Quantum Max Cut on a 2×4 grid, with weights

On 8 qubits, hᵢⱼ = (1 − SWAPᵢⱼ)/2 projects on a singlet. Bound the top eigenvalue λ of Σ w hᵢⱼ over the 10 edges:
w = 3 on 1–2, 3–4, 5–6, 7–8
w = 2 on 2–3, 6–7
w = 1 on 1–5, 2–6, 3–7, 4–8

Bounds are rounded outwards (lower ones down, upper ones up). Percentages come from the printed bounds, and the share of λ that the matching achieves is rounded down.

Any state's score bounds λ from below. A maximum cut, {1,3,6,8} | {2,4,5,7}, takes every edge, and scores 20/2 as a product state. Singlets on the matching 1–2, 3–4, 5–6, 7–8 leave 1/4 on the other edges, and score 12 + 8/4 = 14.

From above, a star of d edges has Σh ≤ (d+1)/2, so the positive parts of 2⟨h⟩ − 1 form a fractional matching. Its dual, yᵢ + yⱼ ≥ w with y = 3 on {2,3,8}, 2 on {6} and 1 on {5} (0 elsewhere), gives λ ≤ (20 + 12)/2 = 16.

Squares of Hermitian operators are nonnegative, and expand by h² = h and {hᵢⱼ, hᵢₖ} = (hᵢⱼ + hᵢₖ − hⱼₖ)/2. Images are under the 4 symmetries generated by (1 4)(2 3)(5 8)(6 7) and (1 5)(2 6)(3 7)(4 8).
  (6 − 5h₁₂ − 2h₁₅)² = 36 − 30h₁₂ − 15h₁₅ − 5h₂₅, weight 7, 4 images
  (6 − 5h₁₂ − 2h₂₃ − h₂₆)² = 36 − 27.5h₁₂ − 14h₂₃ − 7.5h₂₆ − 5h₁₃ − 2.5h₁₆ − h₃₆, weight 12, 4 images
  (10 − 8h₁₂ − 3h₂₃ − h₂₆)² = 100 − 80h₁₂ − 37.5h₂₃ − 13.5h₂₆ − 12h₁₃ − 4h₁₆ − 1.5h₃₆, weight 1, 4 images
The weighted sum is ≥ 0, with constant 4×7×36 + 4×12×36 + 4×100 = 3136. Dropping non-edges, each coefficient of −h should reach 207w:
  1–2, 3–4, 5–6, 7–8: 7×30 + 12×27.5 + 80 = 620, short by 1 each
  1–5, 4–8: 2×7×15 = 210
  2–3, 6–7: 2×12×14 + 2×37.5 = 411, short by 3 each
  2–6, 3–7: 2×12×7.5 + 2×13.5 = 207
Since h ≤ 1, λ ≤ (3136 + 10)/207 < 15.1981.

Diagonalization certifies 14.60476 ≤ λ ≤ 14.60477. Measured from the lower end, the stars are 9.6% off and these squares 4.1%. At level k of a hierarchy, a semidefinite program finds the best sum of squares of degree-k polynomials in Paulis or swaps:
  Pauli level 1 (10 moments): λ ≤ 20.0001, 37% off
  swap level 1 (76 moments): λ ≤ 14.6391, 0.24% off
  Pauli level 2 (76 moments): λ ≤ 14.6064, 0.011% off
  swap level 1 plus products of two edges (171 moments, 0.1 s): λ ≤ 14.60478, <0.001% off

Uncertified ⟨h⟩ at swap level 1 (in brackets, the top eigenstate), for one edge of each symmetry class: 0.93 (0.94) on 1–2, 0.45 (0.42) on 1–5, 0.44 (0.42) on 2–3, 0.42 (0.41) on 2–6.

Total spin 4 scores 0. For each lower total spin S, the top eigenvalue, and its bound from swap level 1 with ⟨hS²⟩ = S(S+1)⟨h⟩ imposed:
  S = 3, irrep [7,1], dimension 8 − 1 = 7: x/2 ≈ 5.303, where x² − 14x + 36 = 0; bound 5.316
  S = 2, irrep [6,2], dimension 28 − 8 = 20: 9.655; bound 10.028
  S = 1, irrep [5,3], dimension 56 − 28 = 28: 12.621; bound 13.161
  S = 0, irrep [4,4], dimension 70 − 56 = 14: 14.605; bound 14.639
Only S = 0 has a bound reaching λ.

By the printed squares alone, the matching achieves 14/15.1981 ≥ 92.1% of λ.